Sums of squares for the gap of a 4-state chain with a matrix-product ground state

On an infinite chain with the states |0⟩, |1⟩, |2⟩, |3⟩, Ω has amplitudes ⋯A(s₁)A(s₂)⋯, where
A(0) = [[0,0], [1,1]]
A(1) = [[1,1], [2,0]]
A(2) = [[0,1], [0,1]]
A(3) = [[1,0], [1,1]]
In H = Σhᵢ, each h projects 2 adjacent sites on the kernel of their density matrix in Ω. Bound the bulk gap Δ.

All bounds are rounded outwards (lower ones down, upper ones up). The percentage width comes from the printed bounds, as does the percentage after “at least”, which is rounded down.

The entries of A(s₁)A(s₂) give the 2-site states that occur in Ω:
(1,1): |10⟩ + 3|11⟩ + 2|13⟩ + |20⟩ + 2|21⟩ + |23⟩ + |31⟩ + |33⟩
(1,2): |10⟩ + |11⟩ + 2|12⟩ + |13⟩ + |20⟩ + |22⟩ + |23⟩ + |31⟩ + |32⟩
(2,1): |00⟩ + 3|01⟩ + 2|03⟩ + 2|11⟩ + 2|13⟩ + |20⟩ + 2|21⟩ + |23⟩ + |30⟩ + 3|31⟩ + 2|33⟩
(2,2): |00⟩ + |01⟩ + 2|02⟩ + |03⟩ + 2|11⟩ + 2|12⟩ + |20⟩ + |22⟩ + |23⟩ + |30⟩ + |31⟩ + 2|32⟩ + |33⟩
They span 4 of 16 dimensions. Products of length 1 span all 2×2 matrices and 2 sites have exactly 4 zero-energy states. So on any longer stretch those differ only by their end indices, and Ω is the infinite chain's only one. The range of h is the orthogonal complement, spanned by these vectors:
|00⟩ − |30⟩
|20⟩ − |23⟩
|00⟩ + |10⟩ − |20⟩
|01⟩ + |10⟩ − |31⟩
|00⟩ + |20⟩ − |22⟩ − |33⟩
|02⟩ + |10⟩ − |11⟩ + |21⟩
|10⟩ − |21⟩ − |22⟩ + |33⟩
|12⟩ − |20⟩ + |21⟩ − |23⟩
|13⟩ − |20⟩ − |23⟩ + |32⟩
|00⟩ − |02⟩ + |23⟩ + |30⟩ − |31⟩
|03⟩ + |22⟩ + |23⟩ − |31⟩ − |32⟩
|00⟩ − |03⟩ + |12⟩ − |20⟩ − |32⟩ + |33⟩

The transfer map E(X) = ΣA(s)XA(s)ᵀ is [[2,1,1,2], [3,1,2,1], [3,2,1,1], [6,2,2,3]] on X₁₁,X₁₂,X₂₁,X₂₂. From (x + 1)²(x − 1)(x − 8) = 0 its top eigenvalue is λ = 8, with left eigenvector L = [[7,3], [3,4]] and right R = [[1,1], [1,2]]. The next in modulus is 1, so the correlation length is 0.481.

One site has density matrix [[20,31,21,26], [31,75,44,51], [21,44,34,31], [26,51,31,39]]/168. A single mode Σₓe^(ikx)(Oₓ − ⟨O⟩)Ω is orthogonal to Ω, so Δ is at most its energy f/S, where f and S are the Fourier sums over all x of ⟨O₀†HOₓ⟩ and of the connected Cₓ = ⟨O₀†Oₓ⟩. Cₓ and S come from unrounded values. The 9 best distinct bounds from the |s⟩⟨t|, with k the best multiple of π/2 or π/3 for each O:
O | ⟨O⟩ | C₀, C₁, C₂ | f | k | S | Δ ≤
|0⟩⟨1| | 31/168 | 0.412, −0.0140, 0.00222 | 0.576 + 0.0290 cos k | π | 0.445 | 1.23
|0⟩⟨3| | 13/84 | 0.208, −11/3528, −0.000607 | 0.292 + 0.0203 cos k | π | 215/1008 | 1.28
|1⟩⟨0| | 31/168 | 0.0850, −0.0140, 0.00222 | 0.0873 − 0.0178 cos k | π | 0.118 | 0.891
|1⟩⟨2| | 11/42 | 59/441, −127/7056, 0.00544 | 0.1514 − 0.02660 cos k | π | 80/441 | 0.982
|1⟩⟨3| | 17/56 | 439/3136, 19/3136, 13/12544 | 0.1646 + (71/5187) cos k | 0 | 0.1544 | 1.16
|2⟩⟨0| | 1/8 | 139/1344, 1/64, −1/512 | 0.142 + 0.0480 cos k | 2π/3 | 0.0903 | 1.31
|2⟩⟨1| | 11/42 | 0.378, −127/7056, 0.00544 | 0.4477 + (145/2394) cos k | π | 0.4255 | 0.910
|2⟩⟨2| | 17/84 | 0.161, −0.0157, 0.000151 | 0.193 − 0.0224 cos k | π | 0.194 | 1.12
|2⟩⟨3| | 31/168 | 0.198, 0.0195, −95/56448 | 0.24136 + 0.087760 cos k | π | 625/4032 | 0.991
Optimizing a plane wave of one tensor B that replaces the A's on 1, 2, 3, 4 sites (12, 48, 192, 768 parameters, 3 s) gives Δ ≤ 0.642, 0.6361, 0.6360, 0.6359 at k = π.

Lower bounds. Let εₘ be the least nonzero level of m consecutive terms with open ends. Terms more than 1 apart commute, so their products are ≥ 0, and ‖h‖ ≤ 1. Squaring the block and adding its translates, as Knabe did, then gives Δ ≥ (mεₘ − 1)/(m − 1). Gosset and Mozgunov's weights j(m + 1 − j) on the terms give (25/18)(ε₃ − 3/10) at m = 3. More flexibly, a semidefinite program makes Σᵢⱼhᵢhⱼ/(m − |i − j|) − γΣhᵢ/m + Y⊗1 − 1⊗Y ≥ 0 on the block, where Y acts on the excited states of m − 1 terms, within each class of strings that they connect. Over all translates Y cancels and only distant products are missing, so H² ≥ γH and Δ ≥ γ.
m | largest matrix | εₘ ≥ | Knabe | Gosset–Mozgunov | unknowns in Y | γ | seconds
2 | 64 | 0.4955 | none | none | 78 | 0.520 | 0.06
3 | 256 | 0.4932 | 0.2398 | 0.268 | 1830 | 0.6302 | 4

What mattered at m = 3. Each version of that inequality is limited by a worst block state (uncertified), whose products at distance 0, 1, … add up to about the best γ, in units of its energy. With Y = 0 it has 48, 50, 2% of its energy on successive terms, whereas Y forces equal shares.
version | products by distance | γ
Y = 0 | 1.000, −0.760, 0.0003 | 0.240
no products beyond distance 1 | 1.000, −0.448 | 0.552
full | 1.000, −0.387, 0.017 | 0.6302

So 0.6302 ≤ Δ ≤ 0.6359, a width of 0.90% of the upper bound. The level ε₃ ≤ 0.4933, with 48, 50, 2% of its energy on successive terms, lies at least 21% below Δ: the ends put it inside the bulk gap. A ring of 7 sites has gap 0.638 (uncertified), but these bounds are for the infinite chain.